Choosing operators to bound an ionization energy: the π electrons of acrolein with its C1–C2 bond stretched to 2.25 Å

Acrolein (C₃H₄O, SMILES C=CC=O, with its heavy atoms numbered from the left), with its C1–C2 bond stretched from 1.33 to 2.25 Å. Bond lengths in Å: C2–C3 1.46; C3–O 1.20. We keep 4 electrons in 4 localized RHF/6-31G* orbitals, and freeze the other 26. Filled in the mean field: 1 = π(C3–O), 2 = π(C2–C3). Empty: 3 = p(C1), 4 = π*(C2–C3–O).

Let a_p and b_p remove an up and a down electron from orbital p, and E_pq = a_p†a_q + b_p†b_q. Then H = Σ h_pq E_pq + ½ Σ (pq|rs) (E_pq E_rs − δ_qr E_ps) is defined by these rounded integrals, with h_pq = h_qp and (pq|rs) = (qp|rs) = (rs|pq). Any others are set to zero. That can drop small repulsion integrals. With that and the rounding, this H is only a model of the active space. Energies are in millihartree.
h11 = −1574, h22 = −1245, h33 = −747, h44 = −1144, h12 = −85, h13 = −50, h14 = −34, h23 = 149, h24 = 58, h34 = −28
(11|11) = 618, (11|22) = 245, (11|33) = 148, (11|44) = 478, (22|22) = 437, (22|33) = 273, (22|44) = 333, (33|33) = 535, (33|44) = 182, (44|44) = 516
(12|12) = 10, (13|13) = 8, (14|14) = 123, (23|23) = 60, (24|24) = 60, (34|34) = 9
(11|12) = 4, (11|13) = 45, (11|14) = 110, (11|23) = −39, (11|24) = −70, (11|34) = 31, (22|12) = 3, (22|14) = −46, (22|23) = −72, (22|24) = 56, (22|34) = −29, (33|12) = −12, (33|13) = −32, (33|14) = −18, (33|23) = 84, (33|24) = 30, (33|34) = −7, (44|12) = 28, (44|13) = 22, (44|14) = −21, (44|23) = −59, (44|24) = −62, (44|34) = 13
(12|13) = −2, (12|14) = −26, (12|23) = −4, (12|24) = −16, (12|34) = 2, (13|14) = 21, (13|23) = −12, (13|24) = −4, (13|34) = 2, (14|23) = 7, (14|24) = 6, (14|34) = 12, (23|24) = −16, (23|34) = 10, (24|34) = −20

Let E₁ be the lowest energy of this finite-basis H for 4 electrons with total spin 0 (sector 1), and E₂ that for 3 electrons with total spin 1/2 (sector 2), in the same orbitals. To bound E₂ − E₁ we need both energies from both sides. ⟨H⟩ is linear in the moments γ_pq = ⟨E_pq⟩ and Γ(pq|rs) = ⟨E_pq E_rs⟩ − δ_qr γ_ps, the spin-free one- and two-electron reduced density matrices (RDMs). As H is real, we can take the state to be real, with γ_pq = γ_qp and Γ(pq|rs) = Γ(rs|pq) = Γ(qp|sr). Minimizing ⟨H⟩ over all values of the moments that meet a chosen set of necessary conditions is a semidefinite program, and gives a lower bound (the variational 2-RDM method, or bootstrap).

Our operators are the excitations E_pq, the triplet excitations M_pq = √6 b_p†a_q, the singlet pairs S_pq = b_q a_p + b_p a_q, the triplet pairs T_pq = √6 a_q a_p, the hole pairs S† and T†, and c_p = √2 a_p and c†. The square roots only clear fractions. Averaging a state over all directions of its spin leaves γ and Γ unchanged, so we always do so, for trial states too. Then γ and Γ determine the averages of our operators' products. Normal ordering gives
⟨E_pq†E_rs⟩ = δ_pr γ_qs + Γ(qp|rs)
⟨M_pq†M_rs⟩ = 3δ_pr γ_qs − Γ(qp|rs) − 2Γ(qs|rp)
⟨S_pq†S_rs⟩ = Γ(pr|qs) + Γ(ps|qr)
⟨T_pq†T_rs⟩ = Γ(pr|qs) − Γ(ps|qr)
For holes, add 2δ_pq w_rs + 2δ_rs w_pq − δ_ps w_rq − δ_rq w_ps to each Γ(pq|rs), where w = δ − γ.

The N-representability conditions that we impose are:
- Sum rules, two for the number of electrons and one for the total spin: in sector 1, Σ γ_pp = 4, Σ_r Γ(pq|rr) = 3γ_pq and Σ_r Γ(pr|rq) = 0, and in sector 2, Σ γ_pp = 3, Σ_r Γ(pq|rr) = 2γ_pq and Σ Γ(pq|qp) = 0.
- Box bounds: 0 ≤ γ_pp ≤ 2, 0 ≤ Γ(pp|qq) ≤ 4, and any other γ is within ±1 and Γ within ±2.
- ⟨A†A⟩ ≥ 0 for each single operator A above.
- The square O†O has ⟨O†O⟩ ≥ 0 for every real combination O of the operators in a chosen basis, so that their moment matrix ⟨A†B⟩ is positive semidefinite. It has a block for each type of operator, and the constant 1 counts as type E. Complete blocks give the P (S, T), Q (S†, T†) and G (E, M) conditions.

This H is small enough to diagonalize, so we do that first. To make a trial state for each sector, we take the main kets of its exact lowest state, and optimize and round their amplitudes. Each trial state, which we don't normalize, gives an upper bound. In its kets, pq creates the singlet pair a_p†b_q† + a_q†b_p†, pp creates a_p†b_p†, and a lone p creates a_p†.
ψ₁ = 200|11 22⟩ − 31|11 33⟩ + 29|11 23⟩ − 26|22 44⟩ − 12|13 22⟩ − 10|11 44⟩ − 10|12 33⟩ + 9|11 34⟩ − 9|22 34⟩ − 7|14 22⟩ − 6|23 44⟩ + 5|33 44⟩ − 4|22 33⟩ + 3|13 24⟩ − 3|14 23⟩ + 2|14 33⟩
Its energy is U₁ ≈ −3656.941, and its correlation energy, counted from its first ket, is 34. The orbitals hold 1.94, 1.90, 0.11 and 0.05 electrons.

ψ₂ = 200|11 2⟩ − 92|22 1⟩ − 46|11 3⟩ − 32|44 2⟩ + 29|11 4⟩ − 23|22 4⟩ − 17|14 2⟩ − 12|12 3⟩ + 10|44 1⟩ − 8|22 3⟩ + 8|23 4⟩ + 8|24 1⟩ + 8|44 3⟩ + 7|23 1⟩ − 6|34 1⟩ + 4|24 3⟩
Its energy is U₂ ≈ −3386.485, and its correlation energy, counted from the determinant of its most occupied natural orbitals, is 39. The orbitals hold 1.75, 1.11, 0.05 and 0.09 electrons. We also solve each sector with complete blocks beforehand, and use those bounds and the exact energies to decide when to stop.

Each sector's gap is its U minus its lower bound, a gain is a rise of that bound, and the window on E₂ − E₁ is the sum of the two gaps. We use one basis for both sectors. We start from 21 operators, and add 17 by a quick search in sector 1 that, after each solve, takes the candidate with the highest estimated gain per operator. That gives this basis:
Block E: 1, E11, E13, E14, E22, E23, E24, E41, E44
Block M: all but M12, M21, M22, M31 and M34
Block S: all but S12, S24 and S34
Block S†: S11†, S14†, S23†, S24†, S44†
Block T: T14
Block T†: T14†
Block c: c1, c4
Block c†: c1†, c4†
The bounds are then −3720.0 and −3554.8.

At each step we look for single operators or groups of up to three that would rule out either sector's minimizer, and shortlist them by cheap estimates that use the trial states. We try each candidate by solving both sectors again, and keep the one that narrows the window most per operator. Those that we show or work through are picked afterwards: the winner, the best for each sector alone, and a sample that favours the better ones. We give each with the lowest eigenvalue that its block would have at each sector's minimizer. It can gain only where that is negative. Choices are made before rounding, and ties or very near ties are broken arbitrarily. Gains, losses and computed bounds follow from the rounded gaps, so a very small gain or loss shows as zero. Moments, matrix entries, weights and other diagnostics are each rounded from unrounded values, so they can disagree in the last digits, or show as zero when small. Numbers are computed in floating point unless they are called proved. Proved bounds are rounded outwards, and their differences come from the printed numbers. By the minimizer we mean the optimal moments, taken near their analytic centre if they aren't unique.

The dual solution is a certificate: it writes ⟨H⟩ as the bound plus nonnegative terms, such as weighted squares. A term's slack is its value in ψ, so the slacks add up to the gap and show where the bound, or ψ, falls short. In a tight certificate, an operator's square can therefore have a large weight only if the operator nearly annihilates ψ. A certificate's split into squares isn't unique, so squares that we quote in different places can come from different splits.

Step 1. The gaps are 63.1 and 168.3. We try 25 candidates, and show 10.
Sector 2. Terms with most slack, taking at most one from each block: 32(2 − Γ(12|24)) has 65; the square of E11 + 0.73 E44 − 0.65 E24 − 1.21 + … with weight 122 has 25.
Sector 2. The off-diagonal moments that lower the minimizer's energy most, relative to ψ₂, are Γ(12|24) = 2 (−0.03 in ψ₂; coefficient −32 in ⟨H⟩, counting every term with this moment), γ12 = 0.59 (0.36 in ψ₂; coefficient −170 in ⟨H⟩) and γ23 = −0.34 (−0.22 in ψ₂; coefficient 298 in ⟨H⟩).
The minimizer in sector 1 has Γ(12|22) = 2 (0.02 in ψ₁; coefficient 6 in ⟨H⟩), Γ(11|12) = −1.70 (0.03 in ψ₁; coefficient 8 in ⟨H⟩), γ11 = 1.73, γ12 = 0.23, γ22 = 1.53, Γ(11|11) = 1.63, Γ(11|22) = 2.90, Γ(12|21) = −1.41 and Γ(22|22) = 1.28. For O = E12 − 0.8 E22 + 0.6 E11,
⟨O†O⟩ = [γ22 + Γ(12|21)] + 0.64[γ22 + Γ(22|22)] + 0.36[γ11 + Γ(11|11)] − 1.6Γ(12|22) + 1.2[γ12 + Γ(11|12)] − 0.96Γ(11|22) = 0.12 + 1.80 + 1.21 − 3.20 − 1.76 − 2.78 = −4.61, against 0.35 in ψ₁.
add | eigenvalue in sector 1 | in sector 2 | gain in sector 1 | in sector 2
E12 | −2.4 | −1.7 | 10.1 | 19.3
E34 | −0.44 | −0.32 | 28.2 | 16.2
E43 | −0.24 | −0.26 | 12.3 | 13.3
M12, M22 | −8.0 | −9.1 | 11.3 | 92.1
M21 | −4.7 | −3.1 | 7.1 | 72.5
M34 | −0.91 | −0.40 | 6.6 | 5.4
S12† | −3.6 | −4.1 | 16.8 | 93.4
S34† | −0.41 | −0.30 | 11.4 | 11.7
T12, T24 | −0.25 | −1.0 | 4.5 | 51.4
T12†, T13†, T23† | −0.49 | −1.6 | 14.7 | 23.8
We keep S12†, which puts a singlet pair into π(C3–O) and π(C2–C3). The new certificate in sector 2 has S12† in the square of S14† + 0.62 S24† − 0.5 S12† + 0.15 S23† + …, with weight 51, and its cross terms with S12† supply all of the coefficient −32 of Γ(12|24) in ⟨H⟩.

Step 2. The gaps are 46.3 and 74.9. We try 28 candidates, and show 5.
The minimizer in sector 1 has Γ(22|34) = 0.34 (0.03 in ψ₁; coefficient −58 in ⟨H⟩), Γ(22|22) = 1.49 (1.85 in ψ₁), γ11 = 1.82, γ22 = 1.66, γ44 = 0.18, Γ(11|11) = 1.75, Γ(11|22) = 3.29, Γ(11|34) = −0.10 and Γ(34|43) = −0.11. For O = E34 + 0.7 E11 − 0.7 E22,
⟨O†O⟩ = [γ44 + Γ(34|43)] + 0.49[γ11 + Γ(11|11)] + 0.49[γ22 + Γ(22|22)] + 1.4Γ(11|34) − 1.4Γ(22|34) − 0.98Γ(11|22) = 0.07 + 1.75 + 1.54 − 0.14 − 0.48 − 3.22 = −0.48, against 0.083 in ψ₁.
add | eigenvalue 1 | eigenvalue 2 | gain 1 | gain 2
E12 | −0.091 | −0.43 | 1.2 | 16.3
E34 | −0.33 | −0.37 | 21.5 | 18.4
E42 | −0.086 | −0.27 | 6.5 | 18.4
E43 | −0.22 | −0.29 | 8.2 | 16.3
T13, T23 | −0.061 | −0.55 | 0.1 | 8.0
We keep E34, which moves an electron from π*(C2–C3–O) to p(C1). Since E34 takes an electron from the nearly empty π*(C2–C3–O), it nearly annihilates ψ₁, and its square averages to only 0.053 there. The new certificate in sector 1 has E34 in the square of E11 + 0.73 E34 − 0.46 E22 − 1.08 + …, with weight 78, and its cross terms with E34 supply −52 of the coefficient −58 of Γ(22|34) in ⟨H⟩.

Step 3. The gaps are 24.83 and 56.5. We try 24 candidates, and show 6.
Sector 2. Terms with most slack: the square of E11 + 0.6 E44 − 0.6 E24 − 1.04 + … with weight 104 has 22; the square of M44 + 0.93 M14 + 0.7 M24 + 0.66 M13 + … with weight 19 has 10; the square of S14† + 0.63 S24† − 0.24 S12† − 0.14 S11† + … with weight 115 has 5.
The minimizer in sector 2 has γ12 = 0.61 (0.36 in ψ₂; coefficient −170 in ⟨H⟩), Γ(11|12) = 0.61 (0.37 in ψ₂; coefficient 8 in ⟨H⟩), Γ(12|21) = −1.00 (−0.89 in ψ₂; coefficient 10 in ⟨H⟩), γ11 = 1.64, γ22 = 1.05 and Γ(11|11) = 1.36. For O = E12 − 0.4 E11,
⟨O†O⟩ = [γ22 + Γ(12|21)] + 0.16[γ11 + Γ(11|11)] − 0.8[γ12 + Γ(11|12)] = 0.05 + 0.48 − 0.98 = −0.45, against 0.16 in ψ₂.
add | eigenvalue 1 | eigenvalue 2 | gain 1 | gain 2
E12 | −0.13 | −0.53 | 4.46 | 17.2
M12, M21, M22 | −2.2 | −1.2 | 4.75 | 22.6
M21 | −0.14 | −0.62 | 1.62 | 7.8
S24 | −0.18 | −0.19 | 7.69 | 6.2
S22† | −1.4 | −0.55 | 3.65 | 11.2
T24† | −0.024 | −0.59 | 0.07 | 3.3
We keep E12, which moves an electron from π(C2–C3) to π(C3–O).

Step 4. The gaps are 20.37 and 39.3. We try 22 candidates, and show 9.
Sector 1. Slack in each block or other part of the certificate, leaving out any that rounds to zero: single operators 0.1, E 10.1, M 5.2, S 4.1, S† 0.9.
The minimizer in sector 2 has Γ(13|24) = 0.34 (0.03 in ψ₂; coefficient −8 in ⟨H⟩) and Γ(13|14) = −0.27 (−0.05 in ψ₂; coefficient 42 in ⟨H⟩). For A = E13, B = E42 and C = E41,
⟨A†A⟩ = γ33 + Γ(13|31) = 0.08
⟨A†B⟩ = Γ(13|24) = 0.34, ⟨B†B⟩ = γ22 + Γ(24|42) = 1.07
⟨A†C⟩ = Γ(13|14) = −0.27, ⟨B†C⟩ = γ12 + Γ(14|42) = 0.32, ⟨C†C⟩ = γ11 + Γ(14|41) = 1.68
So O = A − 0.4B + 0.2C has ⟨O†O⟩ = −0.11, against 0.15 in ψ₂.
add | eigenvalue 1 | eigenvalue 2 | gain 1 | gain 2
E21 | −0.53 | −0.38 | 1.70 | 6.3
E31 | −0.040 | −0.11 | 1.82 | 7.6
E42 | −0.048 | −0.20 | 1.94 | 8.4
E43 | −0.026 | −0.086 | 0.82 | 4.4
S24 | −0.17 | −0.15 | 4.99 | 4.5
S34 | −0.055 | −0.17 | 0.92 | 4.4
T12, T23, T34 | 0.038 | −0.23 | 0.00 | 3.0
T23, T24 | −0.030 | −0.11 | 0.20 | 1.2
T13†, T23†, T24† | −0.080 | 0.013 | 1.31 | 0.0
We keep E42, which moves an electron from π(C2–C3) to π*(C2–C3–O).

Step 5. The gaps are 18.43 and 30.9. We try 23 candidates, and show 5.
Sector 2. Terms with most slack: the square of E11 + 0.87 E34 − 0.71 E24 − 0.8 + … with weight 48 has 8; the square of M13 + 0.93 M44 + 0.54 M43 + 0.45 M24 + … with weight 16 has 6.
Sector 2. Off the diagonal, the energy is lowered most by γ23 = −0.27 (−0.22 in ψ₂; coefficient 298 in ⟨H⟩), Γ(13|14) = −0.28 (−0.05 in ψ₂; coefficient 42 in ⟨H⟩) and Γ(12|24) = 0.20 (−0.03 in ψ₂; coefficient −32 in ⟨H⟩).
The minimizer in sector 2 has Γ(12|23) = 0.22 (−0.13 in ψ₂; coefficient −8 in ⟨H⟩). For A = E23, B = E21 and C = E22,
⟨A†A⟩ = γ33 + Γ(23|32) = 0.14
⟨A†B⟩ = γ13 + Γ(12|23) = 0.30, ⟨B†B⟩ = γ11 + Γ(12|21) = 0.91
⟨A†C⟩ = γ23 + Γ(22|23) = −0.32, ⟨B†C⟩ = γ12 + Γ(12|22) = 0.74, ⟨C†C⟩ = γ22 + Γ(22|22) = 1.25
So O = A − 0.6B + 0.5C has ⟨O†O⟩ = −0.34, against 0.14 in ψ₂.
add | eigenvalue 1 | eigenvalue 2 | gain 1 | gain 2
E21 | −0.92 | −0.35 | 4.02 | 14.3
S12 | −0.060 | −0.48 | 1.42 | 7.5
S24 | −0.15 | −0.11 | 4.24 | 4.1
T13† | −0.028 | 0.46 | 0.26 | 0.0
T13†, T24†, T34† | −0.088 | 0.020 | 1.99 | 0.0
We keep E21, which moves an electron from π(C3–O) to π(C2–C3). The new certificate in sector 2 has E21 in the square of E11 − 0.85 E24 + 0.42 E21 − 0.41 E22 − 1.55 + …, with weight 70, and its cross terms with E21 supply −116 of the coefficient −170 of γ12 in ⟨H⟩.

Step 6. The gaps are 14.41 and 16.56. We try 24 candidates, and show 8.
Sector 1. Slack by part: E 7.7, M 3.7, S 2.2, S† 0.8.
Sector 1. Terms with most slack: the square of E11 + 0.61 E34 − 0.53 E24 − 1.07 + … with weight 95 has 4.2; the square of M13 + 0.55 M14 + 0.44 M24 − 0.42 M23 + … with weight 17 has 2.6; the square of S44 + 0.87 S33 + 0.57 S23 + 0.37 S14 + … with weight 52 has 1.5.
The minimizer in sector 2 has Γ(11|11) = 1.50 (1.56 in ψ₂) and γ13 = 0.08 (0.04 in ψ₂; coefficient −100 in ⟨H⟩). For A = S11†, B = S13†, C = S14† and D = S44†,
⟨A†A⟩ = 4 − 4γ11 + 2Γ(11|11) = 0.148
⟨A†B⟩ = −2γ13 + 2Γ(11|13) = −0.110, ⟨B†B⟩ = 2 − γ11 − γ33 + Γ(11|33) + Γ(13|31) = 0.25
⟨A†C⟩ = −2γ14 + 2Γ(11|14) = −0.148, ⟨B†C⟩ = −γ34 + Γ(11|34) + Γ(13|41) = −0.049, ⟨C†C⟩ = 2 − γ11 − γ44 + Γ(11|44) + Γ(14|41) = 0.24
⟨A†D⟩ = 2Γ(14|14) = −0.53, ⟨B†D⟩ = 2Γ(14|34) = 0.03, ⟨C†D⟩ = −2γ14 + 2Γ(14|44) = 0.25, ⟨D†D⟩ = 4 − 4γ44 + 2Γ(44|44) = 3.76
So O = A + 0.5B + 0.5C + 0.1D has ⟨O†O⟩ = −0.052, against 0.029 in ψ₂.
add | eigenvalue 1 | eigenvalue 2 | gain 1 | gain 2
E31 | −0.028 | −0.046 | 1.35 | 4.00
E32 | −0.042 | −0.071 | 1.11 | 5.69
E43 | −0.025 | −0.10 | 0.72 | 4.52
M22 | 0 | −0.17 | 0.00 | 3.55
M31 | −0.11 | −0.14 | 3.14 | 4.89
S12 | −0.039 | −0.11 | 1.06 | 2.51
S13† | −0.020 | −0.045 | 0.70 | 1.44
T12, T13, T34 | 0.037 | −0.087 | 0.00 | 1.58
We keep M31, which moves an electron from π(C3–O) to p(C1) and flips its spin.

Step 7. The gaps are 11.27 and 11.67. We try 24 candidates, and show 10.
The minimizer in sector 2 has Γ(22|44) = 0.051 (0.076 in ψ₂), Γ(24|42) = −0.051 (−0.028 in ψ₂; coefficient 60 in ⟨H⟩), Γ(12|34) = 0.029 (0.012 in ψ₂; coefficient 4 in ⟨H⟩), Γ(11|11) = 1.50, Γ(11|13) = −0.02, Γ(11|33) = 0.08, Γ(12|14) = 0.11, Γ(13|31) = −0.03 and Γ(14|32) = 0.021. For O = S24 − 0.6 S13 − 0.1 S11,
⟨O†O⟩ = [Γ(22|44) + Γ(24|42)] + 0.36[Γ(11|33) + Γ(13|31)] + 0.02Γ(11|11) − 1.2[Γ(12|34) + Γ(14|32)] − 0.4Γ(12|14) + 0.24Γ(11|13) = 0.000 + 0.018 + 0.030 − 0.060 − 0.044 − 0.005 = −0.061, against 0.019 in ψ₂.
add | eigenvalue 1 | eigenvalue 2 | gain 1 | gain 2
E32 | −0.034 | −0.052 | 1.08 | 2.81
E43 | −0.026 | −0.087 | 1.00 | 2.92
M12 | −0.083 | −0.11 | 0.37 | 1.71
M22 | 0 | −0.16 | 0.00 | 2.99
S24 | −0.088 | −0.065 | 2.15 | 2.32
S13† | −0.027 | −0.069 | 0.62 | 1.88
S22†, S34† | −0.068 | −0.12 | 1.59 | 3.25
S34† | −0.040 | −0.050 | 1.27 | 1.62
T23, T34 | 0.028 | −0.060 | 0.00 | 0.45
T13† | −0.029 | 0.52 | 0.30 | 0.00
We keep S24, which takes a singlet pair from π(C2–C3) and π*(C2–C3–O).

Step 8. The gaps are 9.12 and 9.35. We try 23 candidates, and show 8.
Sector 1. Terms with most slack: the square of E11 + 0.55 E44 + 0.52 E34 − 1.4 + … with weight 120 has 3.2; the square of S44 − 0.43 S24 + 0.36 S33 + 0.28 S23 + … with weight 75 has 1.7.
The minimizer in sector 2 has γ34 = 0.006 (−0.014 in ψ₂; coefficient −56 in ⟨H⟩) and γ23 = −0.243 (−0.224 in ψ₂; coefficient 298 in ⟨H⟩). For A = M23, B = M24 and C = M22,
⟨A†A⟩ = 3γ33 − 2Γ(22|33) − Γ(23|32) = 0.153
⟨A†B⟩ = 3γ34 − 2Γ(22|34) − Γ(23|42) = −0.013, ⟨B†B⟩ = 3γ44 − 2Γ(22|44) − Γ(24|42) = 0.16
⟨A†C⟩ = 3γ23 − 3Γ(22|23) = −0.63, ⟨B†C⟩ = 3γ24 − 3Γ(22|24) = 0.31, ⟨C†C⟩ = 3γ22 − 3Γ(22|22) = 2.36
So O = A − 0.4B + 0.3C has ⟨O†O⟩ = −0.051, against 0.036 in ψ₂.
add | eigenvalue 1 | eigenvalue 2 | gain 1 | gain 2
E31 | −0.013 | −0.016 | 0.69 | 1.29
E32 | −0.029 | −0.039 | 0.63 | 2.14
M22 | 0 | −0.10 | 0.00 | 1.90
S12 | −0.024 | −0.049 | 0.75 | 1.55
S34 | −0.015 | −0.11 | 0.32 | 2.36
S34† | −0.039 | −0.041 | 1.10 | 1.40
T13 | 0.018 | −0.021 | 0.00 | 0.08
T13†, T24†, T34† | −0.0092 | 0.11 | 0.04 | 0.00
We keep E32, which moves an electron from π(C2–C3) to p(C1).

Step 9. The gaps are 8.49 and 7.21. We try 20 candidates, and show 7.
Sector 2. Terms with most slack: the square of M14 − 0.28 M11 + 0.23 M24 + 0.18 M13 + … with weight 55 has 1.7; the square of E14 − 0.99 E12 − 0.92 E24 + 0.85 E11 + … with weight 28 has 1.6.
Sector 2. Off the diagonal, the energy is lowered most by Γ(13|14) = −0.11 (−0.05 in ψ₂; coefficient 42 in ⟨H⟩), Γ(11|13) = −0.005 (0.021 in ψ₂; coefficient 90 in ⟨H⟩) and Γ(14|14) = −0.262 (−0.247 in ψ₂; coefficient 123 in ⟨H⟩).
The minimizer in sector 2 has Γ(11|33) = 0.070 (0.088 in ψ₂) and Γ(13|31) = −0.034 (−0.049 in ψ₂; coefficient 8 in ⟨H⟩). For A = T13, B = T23 and C = T12,
⟨A†A⟩ = Γ(11|33) − Γ(13|31) = 0.104
⟨A†B⟩ = Γ(12|33) − Γ(13|32) = 0.033, ⟨B†B⟩ = Γ(22|33) − Γ(23|32) = 0.02
⟨A†C⟩ = Γ(11|23) − Γ(12|31) = −0.61, ⟨B†C⟩ = Γ(12|23) − Γ(13|22) = −0.21, ⟨C†C⟩ = Γ(11|22) − Γ(12|21) = 2.69
So O = A + 0.3B + 0.2C has ⟨O†O⟩ = −0.036, against 0.0059 in ψ₂.
add | eigenvalue 1 | eigenvalue 2 | gain 1 | gain 2
M21 | −0.015 | −0.079 | 0.19 | 1.16
M22 | 0 | −0.080 | 0.00 | 1.85
S34† | −0.042 | −0.034 | 1.44 | 1.20
T12, T13, T23 | 0.011 | −0.039 | 0.00 | 0.66
T13, T23, T24 | −0.015 | −0.018 | 0.05 | 0.20
T23, T24, T34 | −0.013 | −0.016 | 0.03 | 0.16
T13†, T24†, T34† | −0.015 | 0.078 | 0.12 | 0.00
We keep S34†, which puts a singlet pair into p(C1) and π*(C2–C3–O). The new certificate in sector 1 has S34† in the square of S11† + 0.32 S14† + 0.14 S44† + 0.08 S34† + …, with weight 77, and its cross terms with S34† supply 25 of the coefficient 42 of Γ(13|14) in ⟨H⟩.

Step 10. The gaps are 7.05 and 6.01. We try 19 candidates, and show 8.
The minimizer in sector 2 has Γ(13|23) = 0.030 (0.000 in ψ₂; coefficient −24 in ⟨H⟩) and Γ(12|12) = −0.07 (−0.01 in ψ₂; coefficient 10 in ⟨H⟩). For A = S33, B = S12, C = S22 and D = S11,
⟨A†A⟩ = 2Γ(33|33) = 0.002
⟨A†B⟩ = 2Γ(13|23) = 0.060, ⟨B†B⟩ = Γ(11|22) + Γ(12|21) = 0.94
⟨A†C⟩ = 2Γ(23|23) = 0.005, ⟨B†C⟩ = 2Γ(12|22) = 0.677, ⟨C†C⟩ = 2Γ(22|22) = 0.67
⟨A†D⟩ = 2Γ(13|13) = −0.01, ⟨B†D⟩ = 2Γ(11|12) = 0.77, ⟨C†D⟩ = 2Γ(12|12) = −0.14, ⟨D†D⟩ = 2Γ(11|11) = 3.06
So O = A − 0.8B + 0.8C + 0.2D has ⟨O†O⟩ = −0.095, against 0.024 in ψ₂.
add | eigenvalue 1 | eigenvalue 2 | gain 1 | gain 2
E31 | −0.0077 | −0.015 | 0.18 | 0.75
M21 | −0.028 | −0.090 | 0.56 | 0.90
M22 | 0 | −0.069 | 0.00 | 1.62
S12 | −0.023 | −0.056 | 0.56 | 1.34
S13† | −0.0063 | −0.049 | 0.10 | 1.14
S22† | −0.033 | −0.11 | 0.73 | 0.67
T12, T13 | 0.0059 | −0.033 | 0.00 | 0.55
T12, T13, T34 | 0.0059 | −0.036 | 0.00 | 0.66
We keep S12, which takes a singlet pair from π(C3–O) and π(C2–C3). The new certificate in sector 2 has S12 in the square of S14 + 0.67 S33 + 0.38 S23 − 0.26 S12 + …, with weight 72, and its cross terms with S12 supply −37 of the coefficient −52 of Γ(12|41) in ⟨H⟩.

Step 11. The gaps are 6.49 and 4.67. We try 20 candidates, and show 9.
The minimizer in sector 2 has Γ(23|34) = −0.020 (−0.006 in ψ₂; coefficient 20 in ⟨H⟩). For A = T23, B = T34 and C = T13,
⟨A†A⟩ = Γ(22|33) − Γ(23|32) = 0.0100
⟨A†B⟩ = Γ(23|34) − Γ(24|33) = −0.014, ⟨B†B⟩ = Γ(33|44) − Γ(34|43) = 0.031
⟨A†C⟩ = Γ(12|33) − Γ(13|32) = 0.037, ⟨B†C⟩ = Γ(13|34) − Γ(14|33) = 0.002, ⟨C†C⟩ = Γ(11|33) − Γ(13|31) = 0.12
So O = A + 0.4B − 0.3C has ⟨O†O⟩ = −0.0081, against 0.00026 in ψ₂.
add | eigenvalue 1 | eigenvalue 2 | gain 1 | gain 2
E43 | −0.0025 | −0.020 | 0.06 | 0.66
M12 | −0.022 | −0.018 | 0.21 | 0.17
M21 | −0.027 | −0.065 | 0.37 | 0.88
M22 | 0 | −0.041 | 0.00 | 1.09
S22† | −0.037 | −0.070 | 0.65 | 0.39
T12, T23, T34 | 0.0030 | −0.030 | 0.00 | 0.42
T13, T23, T24 | −0.021 | −0.013 | 0.32 | 0.18
T13, T23, T34 | 0.0062 | −0.023 | 0.00 | 0.26
T13†, T24† | −0.021 | 0.046 | 0.29 | 0.00
We keep M21, which moves an electron from π(C3–O) to π(C2–C3) and flips its spin. The operator M21 + 2.2 M11 puts an electron into the combination of orbitals φ2 + 2.2φ1 (where φ_p is orbital p), which already holds 1.91 electrons. So its square averages to only 0.41 in ψ₂, against 2.6 for M21 alone. The new certificate in sector 2 has M21 in the square of M14 + 0.53 M33 − 0.3 M13 + 0.29 M11 + 0.28 M24 + 0.25 M21 + …, with weight 39, and its cross terms with M21 supply −5.5 of the coefficient −32 of Γ(12|24) in ⟨H⟩.

Step 12. The gaps are 6.12 and 3.79. We try 18 candidates, and show 5.
Sector 1. Slack by part: E 2.8, M 0.8, S 1.8, S† 0.7.
Sector 1. Terms with most slack: the square of E11 + 0.66 E44 − 0.56 E24 − 1.44 + … with weight 101 has 1.7; the square of S44 − 0.41 S24 + 0.17 S11 + 0.15 S13 + … with weight 79 has 1.4.
Sector 2. Terms with most slack: the square of M14 + 0.31 M24 + 0.31 M33 − 0.21 M13 + … with weight 52 has 0.9; the square of E23 − 0.81 E12 − 0.7 E22 − 0.6 E24 + … with weight 30 has 0.8.
The minimizer in sector 2 has Γ(12|12) = −0.05 (−0.01 in ψ₂; coefficient 10 in ⟨H⟩). For A = S11†, B = S22†, C = S23† and D = S44†,
⟨A†A⟩ = 4 − 4γ11 + 2Γ(11|11) = 0.145
⟨A†B⟩ = 2Γ(12|12) = −0.094, ⟨B†B⟩ = 4 − 4γ22 + 2Γ(22|22) = 0.23
⟨A†C⟩ = 2Γ(12|13) = 0.09, ⟨B†C⟩ = −2γ23 + 2Γ(22|23) = 0.35, ⟨C†C⟩ = 2 − γ22 − γ33 + Γ(22|33) + Γ(23|32) = 0.85
⟨A†D⟩ = 2Γ(14|14) = −0.54, ⟨B†D⟩ = 2Γ(24|24) = −0.09, ⟨C†D⟩ = 2Γ(24|34) = 0.00, ⟨D†D⟩ = 4 − 4γ44 + 2Γ(44|44) = 3.74
So O = A + 0.9B − 0.4C + 0.2D has ⟨O†O⟩ = −0.12, against 0.032 in ψ₂.
add | eigenvalue 1 | eigenvalue 2 | gain 1 | gain 2
M22 | 0 | −0.025 | 0.00 | 0.77
S34 | −0.0080 | −0.031 | 0.27 | 0.47
S22† | −0.042 | −0.069 | 0.50 | 0.38
S33† | −0.0063 | −0.0014 | 0.16 | 0.09
T13, T23, T24 | −0.015 | −0.010 | 0.21 | 0.17
We keep S22†, which puts a singlet pair into π(C2–C3). Since S22† puts an electron into the nearly full π(C2–C3), it nearly annihilates ψ₁, and its square averages to only 0.11 there. The new certificate in sector 1 has S22† in the square of S14† − 0.65 S22† − 0.58 S12† − 0.11 S11† + …, with weight 15, and its cross terms with S22† supply 4.2 of the coefficient 10 of Γ(12|12) in ⟨H⟩.

Step 13. The gaps are 5.62 and 3.41. We try 17 candidates, and show 10.
The minimizer in sector 1 has γ44 = 0.062 (0.051 in ψ₁) and γ34 = 0.008 (−0.001 in ψ₁; coefficient −56 in ⟨H⟩). For A = T14†, B = T13† and C = T24†,
⟨A†A⟩ = 6 − 3γ11 − 3γ44 + Γ(11|44) − Γ(14|41) = 0.042
⟨A†B⟩ = −3γ34 + Γ(11|34) − Γ(13|41) = −0.058, ⟨B†B⟩ = 6 − 3γ11 − 3γ33 + Γ(11|33) − Γ(13|31) = 0.101
⟨A†C⟩ = −3γ12 + Γ(12|44) − Γ(14|42) = −0.081, ⟨B†C⟩ = Γ(12|34) − Γ(14|32) = −0.004, ⟨C†C⟩ = 6 − 3γ22 − 3γ44 + Γ(22|44) − Γ(24|42) = 0.26
So O = A + 0.5B + 0.3C has ⟨O†O⟩ = −0.017, against 0.010 in ψ₁.
add | eigenvalue 1 | eigenvalue 2 | gain 1 | gain 2
E31 | −0.0076 | −0.0042 | 0.19 | 0.29
M22 | 0 | −0.023 | 0.00 | 0.67
M34 | −0.044 | −0.0024 | 0.38 | 0.05
S34 | −0.0091 | −0.045 | 0.27 | 0.48
S13† | −0.0068 | −0.0082 | 0.14 | 0.34
T12, T23, T24 | 0.0004 | −0.013 | 0.00 | 0.32
T23 | 0.013 | −0.00046 | 0.00 | 0.00
T23, T24 | 0.0042 | −0.0069 | 0.00 | 0.06
T13†, T23†, T24† | −0.019 | 0.048 | 0.17 | 0.00
T13†, T24† | −0.013 | 0.051 | 0.14 | 0.00
We keep S34, which takes a singlet pair from p(C1) and π*(C2–C3–O).

Step 14. The gaps are 5.35 and 2.930. We try 15 candidates, and show 8.
The minimizer in sector 2 has Γ(11|23) = −0.370 (−0.382 in ψ₂; coefficient −78 in ⟨H⟩) and Γ(11|13) = 0.013 (0.021 in ψ₂; coefficient 90 in ⟨H⟩). For A = M13, B = M12 and C = M11,
⟨A†A⟩ = 3γ33 − 2Γ(11|33) − Γ(13|31) = 0.0366
⟨A†B⟩ = 3γ23 − 2Γ(11|23) − Γ(12|31) = −0.140, ⟨B†B⟩ = 3γ22 − 2Γ(11|22) − Γ(12|21) = 0.66
⟨A†C⟩ = 3γ13 − 3Γ(11|13) = 0.087, ⟨B†C⟩ = 3γ12 − 3Γ(11|12) = −0.03, ⟨C†C⟩ = 3γ11 − 3Γ(11|11) = 0.57
So O = A + 0.2B − 0.14C has ⟨O†O⟩ = −0.0045, against 0.0018 in ψ₂.
add | eigenvalue 1 | eigenvalue 2 | gain 1 | gain 2
E43 | −0.0036 | −0.0036 | 0.14 | 0.180
M12 | −0.014 | −0.012 | 0.16 | 0.283
M22 | 0 | −0.022 | 0.00 | 0.716
M34 | −0.040 | −0.0021 | 0.97 | 0.076
S13† | −0.0066 | −0.010 | 0.28 | 0.364
T12, T23, T24 | −0.00074 | −0.0044 | 0.00 | 0.109
T13, T23, T24 | −0.017 | −0.0037 | 0.18 | 0.061
T23, T24, T34 | 0.0048 | −0.011 | 0.00 | 0.158
We keep M34, which moves an electron from π*(C2–C3–O) to p(C1) and flips its spin.

Step 15. The gaps are 4.38 and 2.854. We try 14 candidates, and show 7.
Sector 1. Slack by part: E 1.55, M 0.74, S 1.38, S† 0.71.
Sector 1. Terms with most slack: the square of E11 + 0.73 E44 − 0.56 E24 − 1.63 + … with weight 99 has 1.4; the square of S44 − 0.37 S24 + 0.33 S34 + 0.22 S33 + … with weight 85 has 0.9.
Sector 1. Off the diagonal, the energy is lowered most by Γ(24|24) = −0.15 (−0.09 in ψ₁; coefficient 60 in ⟨H⟩), Γ(11|24) = 0.036 (0.018 in ψ₁; coefficient −140 in ⟨H⟩) and Γ(14|14) = −0.275 (−0.256 in ψ₁; coefficient 123 in ⟨H⟩).
Sector 2. Slack by part: E 0.82, M 1.23, S 0.54, S† 0.26.
The minimizer in sector 1 has Γ(23|32) = 0.035 (0.025 in ψ₁; coefficient 60 in ⟨H⟩) and Γ(22|34) = 0.038 (0.032 in ψ₁; coefficient −58 in ⟨H⟩). For A = T23, B = T24 and C = T13,
⟨A†A⟩ = Γ(22|33) − Γ(23|32) = 0.0451
⟨A†B⟩ = Γ(22|34) − Γ(23|42) = 0.050, ⟨B†B⟩ = Γ(22|44) − Γ(24|42) = 0.104
⟨A†C⟩ = Γ(12|33) − Γ(13|32) = 0.095, ⟨B†C⟩ = Γ(12|34) − Γ(14|32) = 0.017, ⟨C†C⟩ = Γ(11|33) − Γ(13|31) = 0.273
So O = A − 0.4B − 0.3C has ⟨O†O⟩ = −0.0066, against 0.0071 in ψ₁.
add | eigenvalue 1 | eigenvalue 2 | gain 1 | gain 2
E31 | −0.0053 | −0.0033 | 0.07 | 0.286
E43 | −0.0045 | −0.0032 | 0.27 | 0.137
M12 | −0.0055 | −0.012 | 0.07 | 0.250
M22 | 0 | −0.022 | 0.00 | 0.697
T13, T23, T24 | −0.019 | −0.0033 | 0.13 | 0.052
T23, T24, T34 | 0.0074 | −0.010 | 0.00 | 0.152
T24, T34 | 0.018 | −0.0071 | 0.00 | 0.148
We keep M22, which flips the spin in π(C2–C3). To see why M23 and M22 go together, note that M23|11 3⟩ = M22|11 2⟩. These kets have amplitudes −46 and 200 in ψ₂, so they cancel in M23 + 0.23 M22. Its square averages to 0.012 in ψ₂, against 0.13 for M23 alone. The new certificate in sector 2 has M22 in the square of M23 − 0.86 M14 − 0.52 M33 + 0.34 M22 + …, with weight 24, and its cross terms with M22 supply 49 of the coefficient 298 of γ23 in ⟨H⟩.

Step 16. The gaps are 4.38 and 2.157. We try 12 candidates, and show 8.
The minimizer in sector 1 has γ33 = 0.126 (0.110 in ψ₁) and γ44 = 0.061 (0.051 in ψ₁). For A = T14†, B = T23† and C = T24†,
⟨A†A⟩ = 6 − 3γ11 − 3γ44 + Γ(11|44) − Γ(14|41) = 0.045
⟨A†B⟩ = Γ(12|43) − Γ(13|42) = 0.007, ⟨B†B⟩ = 6 − 3γ22 − 3γ33 + Γ(22|33) − Γ(23|32) = 0.018
⟨A†C⟩ = −3γ12 + Γ(12|44) − Γ(14|42) = −0.095, ⟨B†C⟩ = −3γ34 + Γ(22|34) − Γ(23|42) = 0.046, ⟨C†C⟩ = 6 − 3γ22 − 3γ44 + Γ(22|44) − Γ(24|42) = 0.27
So O = A − B + 0.5C has ⟨O†O⟩ = −0.025, against 0.020 in ψ₁.
add | eigenvalue 1 | eigenvalue 2 | gain 1 | gain 2
E31 | −0.0053 | −0.0017 | 0.07 | 0.136
E31, E33 | −0.0054 | −0.0026 | 0.07 | 0.136
E31, E33, E43 | −0.0079 | −0.0033 | 0.33 | 0.193
E43 | −0.0045 | −0.0024 | 0.27 | 0.082
S13† | −0.0091 | −0.0078 | 0.22 | 0.352
M12 | −0.0059 | −0.012 | 0.07 | 0.506
T13, T23, T24 | −0.019 | −0.0049 | 0.13 | 0.116
T23†, T24† | −0.010 | 0.051 | 0.05 | 0.000
We keep S13†, which puts a singlet pair into π(C3–O) and p(C1).

Step 17. The gaps are 4.16 and 1.805. We try 11 candidates, and show 6.
Sector 2. Slack by part: E 0.34, M 0.92, S 0.47, S† 0.08.
Sector 2. Off the diagonal, the energy is lowered most by Γ(14|14) = −0.259 (−0.247 in ψ₂; coefficient 123 in ⟨H⟩), Γ(24|24) = −0.051 (−0.036 in ψ₂; coefficient 60 in ⟨H⟩) and Γ(22|23) = −0.044 (−0.049 in ψ₂; coefficient −144 in ⟨H⟩).
The minimizer in sector 1 has Γ(23|32) = 0.037 (0.025 in ψ₁; coefficient 60 in ⟨H⟩). For A = T23, B = T24 and C = T13,
⟨A†A⟩ = Γ(22|33) − Γ(23|32) = 0.0404
⟨A†B⟩ = Γ(22|34) − Γ(23|42) = 0.0432, ⟨B†B⟩ = Γ(22|44) − Γ(24|42) = 0.096
⟨A†C⟩ = Γ(12|33) − Γ(13|32) = 0.090, ⟨B†C⟩ = Γ(12|34) − Γ(14|32) = 0.017, ⟨C†C⟩ = Γ(11|33) − Γ(13|31) = 0.265
So O = A − 0.4B − 0.3C has ⟨O†O⟩ = −0.0049, against 0.0071 in ψ₁.
add | eigenvalue 1 | eigenvalue 2 | gain 1 | gain 2
E31 | −0.0048 | −0.00025 | 0.04 | 0.004
E43 | −0.0058 | −0.0019 | 0.36 | 0.042
M12 | −0.0058 | −0.0072 | 0.07 | 0.380
S33† | −0.0053 | −0.0062 | 0.07 | 0.066
T13, T23 | −0.0047 | −0.00080 | 0.01 | 0.002
T13, T23, T24 | −0.011 | −0.0033 | 0.05 | 0.063
We keep M12, which moves an electron from π(C2–C3) to π(C3–O) and flips its spin.

With 17 operators added, the gaps are 4.09 and 1.425. We stop here, because little is left to gain in this way. Complete blocks would leave 3.52 and 1.148. This is what each of the earlier choices is now worth:
operators | loss in sector 1 if removed | in sector 2
S12† | 0.58 | 0.198
E34 | 1.47 | 0.585
E12 | 0.02 | 0.134
E42 | 1.07 | 2.43
E21 | 0.12 | 2.78
M31 | 0.17 | 0.384
S24 | 0.75 | 0.538
E32 | 1.33 | 0.199
S34† | 0.36 | 0.169
S12 | 0.62 | 0.345
M21 | 0.13 | 0.704
S22† | 0.39 | 0.085
S34 | 0.88 | 0.651
M34 | 0.86 | 0.033
M22 | 0.00 | 1.036
S13† | 0.22 | 0.226

The sum-of-squares certificate for the conditions that we chose, rounded to rational numbers and verified in exact arithmetic, proves E₁ ≥ −3661.04. These are some of its main squares:
weight | operator | slack
105 | S33 + 0.66 S23 − 0.2 S13 + 0.09 S44 + … | 0.08
100 | S44 + 0.29 S34 + 0.16 S11 − 0.12 S23 + … | 0.75
93 | E11 + 0.78 E44 − 0.59 E24 − 1.69 + … | 1.30
41 | M33 + 0.79 M22 + 0.69 M11 − 0.43 M34 + … | 0.50
Note that S44|22 44⟩ = S11|11 22⟩. These kets have amplitudes −26 and 200 in ψ₁, so they cancel in S44 + 0.13 S11. Its square averages to 0.010 in ψ₁, against 0.078 for S44 alone.

The sum-of-squares certificate for the conditions that we chose, rounded to rational numbers and verified in exact arithmetic, proves E₂ ≥ −3387.911. These are some of its main squares:
weight | operator | slack
158 | S14 + 0.35 S24 − 0.16 S44 − 0.1 S12 + … | 0.08
110 | E11 + 0.76 E44 − 0.67 E24 − 1.39 + … | 0.17
86 | M14 + 0.29 M24 + 0.17 M21 − 0.17 M41 + … | 0.68
42 | M43 + 0.27 M13 + 0.23 M42 − 0.13 M24 + … | 0.05
Note that M14|44 2⟩ = −M41|11 2⟩. These kets have amplitudes −32 and 200 in ψ₂, so they cancel in M14 − 0.16 M41. Its square averages to 0.059 in ψ₂, against 0.16 for M14 alone.

With the trial states, we have proved −3661.04 ≤ E₁ ≤ −3656.94 and −3387.92 ≤ E₂ ≤ −3386.48, and so 269.02 ≤ E₂ − E₁ ≤ 274.56. In particular, sector 1 is the lower. This holds for this rounded H, and is not a bound for the real molecule. Our earlier diagonalization gave E₂ − E₁ ≈ 270.75.